A ring of 15 squares around 1/6 of a flux quantum

A · B C D
E F G ○ H
I ○ ○ ○ J
K L M N O

A flux f = 1/6 threads the hole ○, and the lettered unit squares are field-free, with Neumann walls. Bound the lowest eigenvalue λ₁ of the continuum magnetic Laplacian.

Bounds, including those on the difference between two levels, are rounded outwards (lower ones down, upper ones up). Gaps and that difference come from the printed bounds.

For an upper bound, let ψ have constant modulus, and let its phase change only across the strips from the hole to the outside: C, F, H, I, J, L, M and N of length 1; BG of length 2; EFG of length 3. They cross at right angles in F and G, and add like resistors, to Σ1/length = 53/6, so λ₁ ≤ (π/3)²/(15×53/6) ≤ 0.00828.

From below, split ψ into its means on the squares and a remainder, which costs at least π². That gives 1/λ₁ ≤ 1/a + 1/π², where a is the lowest level of the squares' graph Laplacian, with the phase π/3 on KL. Less 0.00521, that matrix has these Gaussian pivots:

square | neighbours | diagonal | pivot
A | E | 0.99479 | 0.995
B | C G | 1.99479 | 1.995
C | B D | 1.99479 | 1.493
D | C H | 1.99479 | 1.325
E | A F I | 2.99479 | 1.990
F | E G | 1.99479 | 1.492
G | B F | 1.99479 | 0.570
H | D J | 1.99479 | 1.128
I | E K | 1.99479 | 1.104
J | H O | 1.99479 | 1.092
K | I L | 1.99479 | 1.076
L | K M | 1.99479 | 1.065
M | L N | 1.99479 | 1.056
N | M O | 1.99479 | 1.048
O | J N | 1.99479 | 8.2×10⁻⁵

All 15 are positive, so a > 0.00521 and λ₁ ≥ 0.00520. On Crouzeix–Raviart triangles of diameter h:

h | edges | Liu's bound | linear Ritz | gap/Ritz | time
1 | 105 | 0.00583 | 0.00717 | 19% | 10 ms
1/2 | 390 | 0.00615 | 0.00669 | 8.1% | 20 ms
1/4 | 1500 | 0.00629 | 0.00651 | 3.4% | 40 ms
1/8 | 5880 | 0.006353 | 0.006439 | 1.3% | 0.2 s

Given Liu's bound on a higher level, Lehmann–Goerisch with quartic elements encloses two.

f | graph bound | given | λ₁ | λ₂ | strips' bound
1/12 | 0.00129 | λ₃ ≥ 0.265 | 0.001600 to 0.001601 | 0.1870 to 0.1871 | π²/4770 ≤ 0.00207
1/6 | 0.00520 | λ₃ ≥ 0.301 | 0.006394 to 0.006395 | 0.1571 to 0.1572 | 2π²/2385 ≤ 0.00828
1/4 | 0.0116 | λ₃ ≥ 0.341 | 0.01435 to 0.01436 | 0.1285 to 0.1286 | π²/530 ≤ 0.0187
1/3 | 0.0206 | λ₃ ≥ 0.381 | 0.02539 to 0.02540 | 0.1024 to 0.1025 | 8π²/2385 ≤ 0.0332
5/12 | 0.0320 | λ₃ ≥ 0.42 | 0.03921 to 0.03922 | 0.07956 to 0.07957 | 5π²/954 ≤ 0.0518
1/2 | 0.0432 | λ₃ ≥ 0.441 | 0.05112 to 0.05113 | 0.06461 to 0.06462 | 2π²/265 ≤ 0.0745

At f = 1/2 they avoid crossing by 0.0134 to 0.0135, and the lower quartic state has these probabilities, in percent and uncertified:

13.4    ·  9.9  7.4  5.1
12.3 12.1 11.2    ○  2.7
10.0    ○    ○    ○  0.7
 7.7  5.0  2.1  0.4 <0.1